Delsarte–Yudin bounds for 137 particles on the sphere S² with the logarithmic repulsion −ln r

N = 137 classical particles lie on the unit sphere in ℝ³, and r is the chord between two. The energy E sums −ln r over all 9316 pairs, and E₀ is its minimum.

Bounds are rounded outwards (lower ones down, upper ones up). Gaps come from the printed bounds, and shares of the gap are rounded so that they add up.

With t = x·y = 1 − r²/2, a pair has f(t) = −½ ln(2 − 2t). The zonal polynomials of S² are P₁ = t, P₂ = (3t² − 1)/2, P₃ = (5t³ − 3t)/2, P₄ = (35t⁴ − 30t² + 3)/8, P₅ = (63t⁵ − 70t³ + 15t)/8, P₆ = (231t⁶ − 315t⁴ + 105t² − 5)/16, P₇ = (429t⁷ − 693t⁵ + 315t³ − 35t)/16, … By the addition theorem, each structure factor S_k = 1 + (2/137) Σ_pairs P_k(t) is a sum of squares. For h = Σ c_k P_k,
E = 9384.5 c₀ − 68.5 h(1) + Σ_pairs (f − h) + 68.5 Σ_(k≥1) c_k S_k,
so E₀ ≥ 9384.5 c₀ − 68.5 h(1) if h ≤ f and c₁, c₂, … ≥ 0.

Where should h touch f? The uniform moments are ⟨t^j⟩ = 0, 1/3, 0, 1/5, 0, 1/7, 0, 1/9, 0, … If S₁ to S_m vanished, a particle's 136 partners would have Σ t^j = 137⟨t^j⟩ − 1 = −1, 134/3, −1, 132/5, −1, 130/7, −1, 128/9, −1, … up to j = m. Rule m, the Gauss or Radau quadrature for these sums, puts w partners at each root t of a polynomial. As f's derivatives are nonnegative, its Hermite interpolant there is an h ≤ f. Each has c_k ≥ 0, and proves E₀ ≥ 68.5 Σ w f. The last column is the rule's own 1 + Σ w P_(m+1)(t), which no real configuration can make negative. The table skips some m, and its entries are calculated from the unrounded t and w.
m | polynomial | t (w) | f(t) | lower bound | S_(m+1)
1 | 136t + 1 | −0.007 (136) | −0.3502 | −3263 | −67
2 | (t + 1)(405t − 131) | −1 (33.99), 0.323 (102.01) | −0.6931, −0.1512 | −2671 | −74
3 | 399t² + 6t − 131 | −0.581 (67.98), 0.566 (68.02) | −0.5755, 0.07023 | −2353 | −51
4 | (t + 1)(655t² − 250t − 131) | −1 (15.1), −0.295 (69.67), 0.677 (51.23) | −0.6931, −0.4760, 0.2186 | −2222 | −55
7 | 4235t⁴ + 140t³ − 3570t² − 60t + 351 | −0.862 (23.63), −0.346 (44.29), 0.329 (44.31), 0.846 (23.77) | −0.6575, −0.4950, −0.1473, 0.5894 | −2053.2 | −37
14 | degree 8 | −1 (2.11), −0.889 (12.53), …, 0.449 (23.49), 0.748 (17), 0.935 (8.4) | −0.6931, −0.6646, …, −0.04846, 0.3433, 1.019 | −1989.28 | −26
20 | degree 11 | −1 (1.07), −0.943 (6.44), …, 0.643 (14.27), 0.825 (10.52), 0.947 (6.07) | −0.6931, −0.6788, …, 0.1685, 0.5251, 1.121 | −1984.917 | −5.0
21 | degree 11 | −0.982 (3.14), −0.906 (7.27), …, 0.646 (14.04), 0.826 (10.43), 0.947 (6.05) | −0.6887, −0.6691, …, 0.1728, 0.5273, 1.121 | −1984.902 | 11
At m = 22, the rule has a root outside (−1, 1). Rule 21 has S₂₃ = 22, S₂₄ = −12, S₂₅ = −5.6, S₂₆ = 2.6, S₂₇ = −2.8.

For an explicit h of degree 7, round the nodes to −0.9, −0.9, −0.3, −0.3, 0.3, 0.3, 0.8, 0.8 (doubled where h is tangent). Calculated unrounded and shown to 5 decimals, f's divided differences are
order 0: −0.6675, −0.6675, −0.47776, −0.47776, −0.16824, −0.16824, 0.45815, 0.45815
order 1: 0.26316, 0.31624, 0.38462, 0.51587, 0.71429, 1.25276, 2.5
order 2: 0.08847, 0.11396, 0.21875, 0.3307, 1.07695, 2.49447
order 3: 0.04247, 0.08733, 0.18658, 0.67841, 2.83504
order 4: 0.03738, 0.08271, 0.44712, 1.96057
order 5: 0.03778, 0.21436, 1.37586
order 6: 0.10387, 0.68324
order 7: 0.3408
h = −0.6675 + 0.26316(t + 0.9) + 0.08847(t + 0.9)² + 0.04247(t + 0.9)²(t + 0.3) + 0.03738(t + 0.9)²(t + 0.3)² + 0.03778(t + 0.9)²(t + 0.3)²(t − 0.3) + 0.10387(t + 0.9)²(t + 0.3)²(t − 0.3)² + 0.3408(t + 0.9)²(t + 0.3)²(t − 0.3)²(t − 0.8)
= −0.34788 + 0.49916t + 0.28193t² + 0.18753t³ − 0.10004t⁴ − 0.0513t⁵ + 0.44467t⁶ + 0.3408t⁷
= −0.21039 + 0.70329 P₁ + 0.34254 P₂ + 0.19679 P₃ + 0.11573 P₄ + 0.06339 P₅ + 0.0308 P₆ + 0.01271 P₇.
Here f − h = (t + 0.9)²(t + 0.3)²(t − 0.3)²(t − 0.8)² f⁽⁸⁾(ξ)/40320 ≥ 0, h(1) = 1.2549 and E₀ ≥ −2061.

Rule 21 violates S₂₄ ≥ 0. Linear programs go further, with h ≤ f proved in interval arithmetic.
degree | k > 21 held at S_k ≈ 0 | nearest shells t (w) with w ≥ 0.01, uncertified | lower bound | next S_k ≤ −0.002 (k ≤ 52) | seconds
24 | 24 | 0.647 (14.01), 0.826 (10.42), 0.947 (6.05) | −1984.900 | S₂₅ = −17 | 0.1
25 | 24, 25 | 0.648 (13.9), 0.826 (10.39), 0.947 (6.05) | −1984.896 | S₂₆ = −16 | 0.08
26 | 24, 25, 26 | 0.65 (13.67), 0.826 (10.34), 0.947 (6.04) | −1984.891 | S₂₇ = −14 | 0.1
27 | 24, 25, 26, 27 | 0.653 (13.16), 0.827 (10.27), 0.947 (6.03) | −1984.885 | S₂₈ = −13 | 0.1
52 | 23, 24, 25, 26, 27, 28, 29, 30, 31, 32, 33, 34, 35, 36, 37, 40, 41, 42, 46, 47, 48, 49, 50, 51, 52 | 0.795 (5.54), 0.845 (5.73), 0.948 (5.89) | −1984.809 | – | 0.3

The best of 1000 numerical descents has, numerically, the point group D5, 15 kinds of site and the Delaunay coordinations 5 (×12), 6 (×125), with t from −1 to 0.953. Its verified energy gives −1984.809 ≤ E₀ ≤ −1984.602. Random positions average −1799.4, so the correlation energy (the amount that the upper bound saves) is 185.2. Relative to the correlation energy, the gap is 690% at degree 1, 371% at 2, 199% at 3, 128% at 4, 37% at 7, 2.5% at 14, 0.17% at 20, 0.16% at 21, 0.16% at 24, 0.16% at 25, 0.16% at 26, 0.15% at 27 and 0.11% at 52.

Of the remaining gap of 0.207, Σ (f − h) supplies 44.6% (all shares are uncertified, and from unrounded values). Here the trial's pairs are assigned to the relaxed optimum's nearest shell in t, for the first 7 of 24:
r | partners, relaxed | partners, trial | share of gap
0.324 | 5.89 | 5.91 | 40.9%
0.556 | 5.73 | 5.77 | 3.0%
0.640 | 5.54 | 5.62 | 0.4%
0.835 | 10.7 | 10.66 | 0.3%
0.940 | 5.04 | 5.26 | under 0.1%
1.074 | 6.00 | 5.4 | under 0.1%
1.110 | 8.32 | 9.12 | under 0.1%
The S_k supply 55.4%, with 31.0% from those that the next table leaves out. Forbidding P_k at degree 52 adds the last column to the relative gap. A 0 means zero within the solvers' tolerance.
k | c_k | relaxed S_k | trial S_k | share of gap | loss
1 | 0.739 | 0 | 0 | 0% | 1900%
2 | 0.399 | 0 | 1.5×10⁻⁷ | under 0.1% | 578%
16 | 0.00463 | 0 | 0.044 | 6.8% | 1.2%
18 | 0.00139 | 0 | 0.096 | 4.5% | 0.37%
19 | 0.000592 | 0 | 0.047 | 0.9% | 0.17%
20 | 0.000165 | 0 | 0.30 | 1.7% | 0.026%
21 | 0 | 3.9 | 8.2 | 0% | 0
22 | 0 | 15 | 6.9 | 0% | 0
23 | 8.89×10⁻⁵ | 0 | 0.50 | 1.5% | 0.0064%
24 | 0.000209 | 0 | 1.3 | 9.0% | 0.028%

No slack term can exceed the gap, so a ground state has every r ≥ 0.14 (by interval bounds on the last f − h; the trial's least is 0.306) and S₁ ≤ 0.207/(68.5c₁) ≤ 0.0041, or |Σx| ≤ 0.75.